Rydberg blockade on a 36-site patch of the square lattice, at detuning Δ = 0

36 atoms sit on a square grid of spacing 1 (dots are empty):
  .  1  2  3  4  5  .
  .  6  7  8  9 10  .
  . 11 12 13 14 15  .
  .  . 16 17 18  .  .
 19 20 21 22 23 24 25
  . 26 27 28 29 30  .
  . 31 32  . 33 34  .
  . 35  .  .  . 36  .
A radius of 1.6 blockades 99 pairs. No such pair may be doubly excited. In units of half the Rabi frequency, H = −Σ σˣᵢ − Δk on the allowed configurations, where k counts excited atoms and Δ = 0. Bound the lowest energy E₀.

Bounds, including those on Hψ/ψ, ⟨k⟩ and the cliques' levels, are rounded outwards (lower ones down, upper ones up). Widths come from the printed bounds.

Keeping the blockade only inside the cliques {1,6}, {2,3,7,8}, {4,5,9,10}, {11}, {12,13,16,17}, {14,15,18}, {19,20,26}, {21,22,27,28}, {23,24,29,30}, {25}, {31,32,35}, {33,34,36} enlarges the space, which can only lower the energy. Each clique is then a superatom whose drive grows as √size, with lowest level −√4 = −2, −√3 > −1.733, −√2 > −1.415 and −√1 = −1, so E₀ ≥ −5×2 − 4×1.733 − 1.415 − 2×1 = −20.347.

Off-diagonal elements are ≤ 0, so E₀ ≥ min Hψ/ψ for any ψ > 0 (Barta). The N(k) configurations with k excitations leave at most F(k) atoms free to be excited. Take ψ = 0.58ᵏ. Then Hψ/ψ (last column) is lowest for an excited set that leaves the most free:
k | N | such a set | its free atoms | F | −k/0.58 − 0.58F ≥
0 | 1 | {} | {1…36} | 36 | −20.88
1 | 36 | {19} | {1…18,21…25,27…36} | 33 | −20.87
2 | 531 | {19,25} | {1…18,21,22,23,27,28,29,31…36} | 30 | −20.85
3 | 4203 | {19,25,35} | {1…18,21,22,23,27,28,29,33,34,36} | 27 | −20.84
4 | 19,673 | {19,25,35,36} | {1…18,21,22,23,27,28,29} | 24 | −20.82
5 | 56,711 | {1,3,5,11,15} | {13,17,19…36} | 20 | −20.23
6 | 102,035 | {1,3,5,11,13,15} | {19…36} | 18 | −20.79
7 | 113,999 | {1,3,5,11,13,15,19} | {21…25,27…36} | 15 | −20.77
8 | 77,208 | {1,3,5,11,13,15,19,25} | {21,22,23,27,28,29,31…36} | 12 | −20.76
9 | 30,123 | {1,3,5,11,13,15,19,25,35} | {21,22,23,27,28,29,33,34,36} | 9 | −20.74
10 | 6177 | {1,3,5,11,13,15,19,21,23,25} | {31…36} | 6 | −20.73
11 | 576 | {1,3,5,11,13,15,19,21,23,25,31} | {33,34,36} | 3 | −20.71
12 | 18 | {1,3,5,11,13,15,19,21,23,25,31,33} | {} | 0 | −20.69
So this ψ gives E₀ ≥ −20.88. From above, ψ = 0.5ᵏ weights the rows by N×0.25ᵏ, mostly k = 1 (3.3%), k = 2 (12.1%), k = 3 (23.9%), k = 4 (28.0%), k = 5 (20.2%), k = 6 (9.1%) and k = 7 (2.5%). The unrounded weights give ⟨k⟩ ≥ 3.884, so E₀ ≤ −(2/0.5)⟨k⟩ ≤ −15.53.

Now let ψ be any function of k. Barta gives E₀ ≥ −20.68 if every ratio r(k) = ψ(k+1)/ψ(k) has F(k)r(k) ≤ 20.68 − k/r(k−1). Rounding each down:
  r(0) = 20.68/36 → 0.5744
  r(1) = (20.68 − 1/0.5744)/33 → 0.5739
  r(2) = (20.68 − 2/0.5739)/30 → 0.5731
  r(3) = (20.68 − 3/0.5731)/27 → 0.572
  r(4) = (20.68 − 4/0.572)/24 → 0.5702
  r(5) = (20.68 − 5/0.5702)/20 → 0.5955
  r(6) = (20.68 − 6/0.5955)/18 → 0.5891
  r(7) = (20.68 − 7/0.5891)/15 → 0.5864
  r(8) = (20.68 − 8/0.5864)/12 → 0.5864
  r(9) = (20.68 − 9/0.5864)/9 → 0.5924
  r(10) = (20.68 − 10/0.5924)/6 → 0.6332
  r(11) = (20.68 − 11/0.6332)/3 → 1.1026
and finally 20.68 − 12/1.1026 ≈ 9.8 ≥ 0. This is a tridiagonal eigenproblem with squared off-diagonals (k+1)F(k) = 36, 66, 90, 108, 120, 120, 126, 120, 108, 90, 66, 36. Rayleigh's upper bound replaces F(k) by its mean (k+1)N(k+1)/N(k), giving 36, 59.0, 71.2, 74.9, 72.1, 64.8, 54.7, 43.3, 31.6, 20.5, 11.3, 4.50.

Barta's and Rayleigh's bounds, each optimized separately, with parameters counted after symmetry and widths relative to the 16.1581 that driving provably gains:
  ψ(k), from the two tridiagonal eigenvalues (12 parameters): [−20.6733, −15.5687], 32%
  a factor per excited atom (21 parameters, 2 s): [−19.2818, −16.0864], 20%
  × a function of k (32 parameters, 8 s): [−18.4789, −16.0952], 15%
  × a factor per free atom (50 parameters, 17 s): [−16.6090, −16.1530], 2.8%
  eigenvector (all 411,291 configurations, 2 s): [−16.1582, −16.1581]

Elsewhere ψ(k) gives [−7.75, −6.94] at Δ = −4, [−35.99, −27.45] at Δ = 2 and [−241.79, −240.22] at Δ = 20. For large Δ the ends approach −12Δ − 36/Δ and −12Δ − 4.50/Δ.